A Peierls distortion of the t–J model on the triangular necklace at n = 1/2

Spin-½ electrons move on an infinite one-dimensional lattice with sites A, B, C, D, E and F in each cell, and the operators c are projected so that no site is doubly occupied. Each cell's bonds, with the far end's cell offset in brackets, are of three types:
  α (in triangles): A–B, A–C, D–E, D–F, with t = 1, J = 1.5
  β (in triangles): B–C, E–F, with t = 1, J = 1.5
  γ (backbone): A–D, D–A(1), with t = 0.25, J = 0.09
Coordination numbers are 4 for A and D, and 2 for B, C, E and F.

  H = Σ_bonds [−t T_ij + J(S_i·S_j − (1/4) n_i n_j)],

with T_ij = Σ_σ (c†_iσ c_jσ + h.c.), n_i = n_i↑ + n_i↓ and S_i the spin at i. There are n = 1/2 electrons per site, or 3 per cell, and e is the ground-state energy per site. A static distortion multiplies t by 1 + u on A–B and A–C, and by 1 − u on D–E and D–F, at an elastic cost Ku² per site, with |u| ≤ 1. For which K does the minimum of Φ = e(u) + Ku² provably lie at u ≠ 0, and where?

Bounds on e, Φ and |u| are rounded outwards (lower ones down, upper ones up), and the limits on K down. Gaps come from the printed numbers.

Lower bounds come from Anderson's argument. In a symmetry-averaged state equivalent terms have equal means, so one cell of H − μ Σ n_i has the same mean as any cluster operator h with the same total coefficient for each type of term. That mean is at least the lowest level of h over all particle numbers, or the sum of these if several clusters share h. The equivalent sites are A ~ D and B ~ C ~ E ~ F. At u ≠ 0 only the symmetries that keep the distortion count, so some types split. The coefficients are optimized on the sites A0 B0 C0 D0 E0 (I) and A0 B0 D0 E0 F0 (II), and then on A0 B0 C0 D0 E0 F0 A1 B1 C1 D1, there with T_ij and S_i·S_j allowed on further pairs, in 6 s a point. Sites are named by position, so B1 is site B of cell 1. Upper bounds are from matrix-product states of bond dimension up to 56. The gap between the two is given relative to the energy 0.8392 that the undistorted trial state gains over uncorrelated sites, filled at random. At u = 0 these have energy −0.0956.

At u = 0, with sites numbered from 1 as listed, the coefficients on five sites, at μ = −1.41, round to
  h on I = −1.38(T_12 + T_13)/2 − 0.78 T_45 − 1.09 T_23 − 0.27 T_14 + 1.65(S_1·S_2 + S_1·S_3)/2 + 1.6 S_4·S_5 + 1.57 S_2·S_3 + 0.1 S_1·S_4 − 0.55(n_1 n_2 + n_1 n_3)/2 − 0.26 n_4 n_5 − 0.46 n_2 n_3 − 0.025 n_1 n_4 + 0.84 n_1 + 0.69 n_4 + 2.41(n_2 + n_3)/2 + 0.66 n_5.
  h on II = −0.67 T_12 − 1.17(T_34 + T_35)/2 − 0.91 T_45 − 0.23 T_13 + 1.35 S_1·S_2 + 1.4(S_3·S_4 + S_3·S_5)/2 + 1.43 S_4·S_5 + 0.08 S_1·S_3 − 0.23 n_1 n_2 − 0.46(n_3 n_4 + n_3 n_5)/2 − 0.29 n_4 n_5 − 0.02 n_1 n_3 + 0.58 n_1 + 0.71 n_3 + 0.56 n_2 + 2.01(n_4 + n_5)/2.
With 0, 1, 2, … electrons the lowest levels are about 0.00, −0.59, −0.802, −0.797, −0.760, 0.93 on I; 0.00, −0.51, −0.690, −0.689, −0.656, 0.77 on II. The proved minima give e ≥ [−0.8024 − 0.6903 − 1.41 × 3]/6 ≥ −0.9538. A separate certificate, not shown, has less rounded coefficients, and its own minima over all particle numbers give −0.9533.

At u = 0.5, the coefficients on five sites, at μ = −1.37, round to
  h on I = −2.93(T_12 + T_13)/2 − T_23 − 0.25 T_45 − 0.39 T_14 + 2.11(S_1·S_2 + S_1·S_3)/2 + 1.5 S_2·S_3 + 1.77 S_4·S_5 − 0.07 S_1·S_4 − 1.34(n_1 n_2 + n_1 n_3)/2 − 0.375 n_2 n_3 + 0.87 n_4 n_5 + 0.08 n_1 n_4 + 1.28 n_1 + 2.74(n_2 + n_3)/2 + 0.08 n_4 + 0.16 n_5.
  h on II = −0.07 T_12 − 0.75(T_34 + T_35)/2 − T_45 − 0.11 T_13 + 0.89 S_1·S_2 + 1.23(S_3·S_4 + S_3·S_5)/2 + 1.5 S_4·S_5 + 0.25 S_1·S_3 + 0.59 n_1 n_2 − 1.62(n_3 n_4 + n_3 n_5)/2 − 0.375 n_4 n_5 − 0.125 n_1 n_3 + 0.09 n_1 + 1.29 n_3 + 2.58(n_4 + n_5)/2.
The levels are about 0.00, −1.34, −1.622, −1.621, −1.611, 1.04 on I; 0.00, −0.045, −0.053, −0.058, −0.059, 0.62 on II. The proved minima give e ≥ [−1.6222 − 0.0586 − 1.37 × 3]/6 ≥ −0.9652. A separate certificate with less rounded coefficients gives −0.9645.

The table's other lower bounds, including all those on 10 sites, come from separate certificates that are not shown. Unless stated otherwise, what follows uses the better lower bound in each row.
u | lower bound, 5 sites | lower bound, 10 sites | upper bound | gap
0 | −0.9533 | −0.9366 | −0.9348 | 0.21%
0.1 | −0.9536 | −0.9370 | – | –
0.2 | −0.9547 | −0.9381 | −0.9361 | 0.24%
0.3 | −0.9564 | −0.9401 | −0.9381 | 0.24%
0.4 | −0.9593 | −0.9434 | −0.9413 | 0.25%
0.5 | −0.9645 | −0.9485 | −0.9470 | 0.18%
0.6 | −0.9719 | −0.9582 | −0.9573 | 0.11%
0.8 | −0.9969 | −0.9869 | −0.9866 | 0.036%
1 | −1.0351 | −1.0265 | – | –

The lattice distorts if some trial state has Φ below the lower bound at u = 0:
  u = 0.2: −0.9361 is too high
  u = 0.3: (−0.9366 + 0.9381)/0.3² proves it for K < 0.016
  u = 0.4: (−0.9366 + 0.9413)/0.4² proves it for K < 0.029
  u = 0.5: (−0.9366 + 0.9470)/0.5² proves it for K < 0.041
  u = 0.6: (−0.9366 + 0.9573)/0.6² proves it for K < 0.057
  u = 0.8: (−0.9366 + 0.9866)/0.8² proves it for K < 0.078
So u ≠ 0 for every K < 0.078. The bound from five sites would reach K < 0.052. If the trial energy at u = 0 were exact, the limit would be 0.080.

A symmetry reverses u, and e is concave in u since H is linear in it. So between grid points e lies above the chords of the lower bounds. At K = 0.063 the best trial state has Φ ≤ −0.9866 + 0.063 × 0.8² ≤ −0.9462.
range of u | slope of the chord | Φ is at least | verdict
0 to 0.1 | −0.004 | −0.9367 | excluded
0.1 to 0.2 | −0.011 | −0.9364 | excluded
0.2 to 0.3 | −0.02 | −0.9356 | excluded
0.3 to 0.4 | −0.033 | −0.9345 | excluded
0.4 to 0.5 | −0.051 | −0.9334 | excluded
0.5 to 0.6 | −0.097 | −0.9356 | excluded
0.6 to 0.8 | −0.1435 | −0.9466 | possible
0.8 to 1 | −0.198 | −0.9635 | possible
Solving for the crossings, and rounding outwards, leaves 0.79 ≤ |u| ≤ 1.

At K = 0.043, u = 0.8 gives Φ ≤ −0.9590, which leaves 0.79 ≤ |u| ≤ 1. At K = 0.1, u = 0 gives Φ ≤ −0.9348, which leaves |u| ≤ 0.18. At K = 0.4, u = 0 gives Φ ≤ −0.9348, which leaves |u| ≤ 0.08.